Ternary alloy on the strained honeycomb lattice: how to share the energy among clusters

The infinite strained honeycomb lattice has sites (0,0), (0,2), repeated with periods (1,3) and (−1,3), with metric R² = 4x² + y². Each site holds an atom X, Y or Z. An X or Y has the energy −μ, and a pair of them has V, labelled by its symmetry class and species. Z has no energy.

class | R² | example | pairs per site
1 | 4 | (0,0) to (0,2) | 1/2
2 | 5 | (1,−1) to (0,0) | 1

Bound the ground-state energy per site, E₀, for (V₁_XX, V₁_YY, V₁_XY, V₂_XX, V₂_YY, V₂_XY, μ_X, μ_Y) = (3, 3, −2, 1, 2, 3, 3, 2), (4, 3, −2, 2, 4, 3, 1, 1) and (5, 4, 1, −1, −2, 2, 3, 1).

With θ and P the fractions of sites and of ordered pairs that hold those species, the energy per site is E = (1/2)V₁_XX P₁_XX + (1/2)V₁_YY P₁_YY + V₁_XY P₁_XY + V₂_XX P₂_XX + V₂_YY P₂_YY + 2V₂_XY P₂_XY − μ_X θ_X − μ_Y θ_Y. If a cluster's energy ε averages to E over its symmetry images, then E₀ ≥ min ε. Equal shares divide each coefficient by the number of such terms in the cluster. Optimized shares, from a linear program, move weight between terms that are congruent under the lattice's symmetries. Consistent marginals also allow differences of congruent products that are not in H, which average to zero too. Every bound is checked exactly on all states. The clusters need not be nested, and a site's letter also stands for its value.

sites | cluster | terms in θ_X, θ_Y, P₁_XX, P₁_YY, P₁_XY, P₂_XX, P₂_YY, P₂_XY | states up to symmetry
4 | a (1,−3), b (1,−1), c (0,0), d (0,2) | 4, 4, 2, 2, 4, 1, 1, 2 | 45
6 | a (1,−1), b (0,0), c (2,0), d (0,2), e (2,2), f (1,3) | 6, 6, 2, 2, 4, 4, 4, 8 | 216

For (3, 3, −2, 1, 2, 3, 3, 2), take species Y where y ≡ 0 mod 6; species Z for 5; otherwise species X (4-site cell). Its moments (θ_X, θ_Y, P₁_XX, P₁_YY, P₁_XY, P₂_XX, P₂_YY, P₂_XY) are (1/2, 1/4, 0, 0, 1/4, 1/2, 0, 0), so E₀ ≤ −2. The table gives a lowest state of each cluster under equal shares, and its lower bounds. Gaps, in brackets, are relative to the ordering energy (a uniformly random configuration’s energy minus this one’s), −5/9 + 2 = 13/9. Consistent marginals gain nothing over optimized shares on these clusters.

sites | lowest state | equal | optimized
4 | XZXY | −5/2 (35%) | −2
6 | ZXXYYZ | −8/3 (46%) | −2

So E₀ = −2. On 4 sites equal shares pick XZXY, which, averaged over the cluster's symmetries, gives ⟨bʸ⟩ = 0 but ⟨aʸ⟩ = 1/2 (aˣ is 1 if a holds X, and otherwise 0), although these are congruent.

For (4, 3, −2, 2, 4, 3, 1, 1), take species Y where y ≡ 2 mod 6; species X for 0; otherwise species Z (4-site cell). Its moments are (1/4, 1/4, 0, 0, 1/4, 0, 0, 0), so E₀ ≤ −1. Gaps, in brackets, are relative to the ordering energy, 5/6 + 1 = 11/6. Consistent marginals gain nothing over optimized shares on these clusters.

sites | lowest state | equal | optimized
4 | XZXY | −5/4 (14%) | −1
6 | ZXXYYZ | −5/3 (36%) | −1

So E₀ = −1.

For (5, 4, 1, −1, −2, 2, 3, 1), take species Y where y ≡ 0, 5 mod 6; otherwise species X (4-site cell). Its moments are (1/2, 1/2, 0, 0, 1/2, 1/2, 1/2, 0), so E₀ ≤ −3. Gaps, in brackets, are relative to the ordering energy, −11/18 + 3 = 43/18. Consistent marginals gain nothing over optimized shares on these clusters. An entry “same” repeats the bound to its left.

sites | lowest state | equal | optimized
4 | XYYX | −7/2 (21%) | −3
6 | XXXYYY | −3 | same

So E₀ = −3.

The linear programs took 0.06 s on 4 sites and 0.09 s on 6 sites.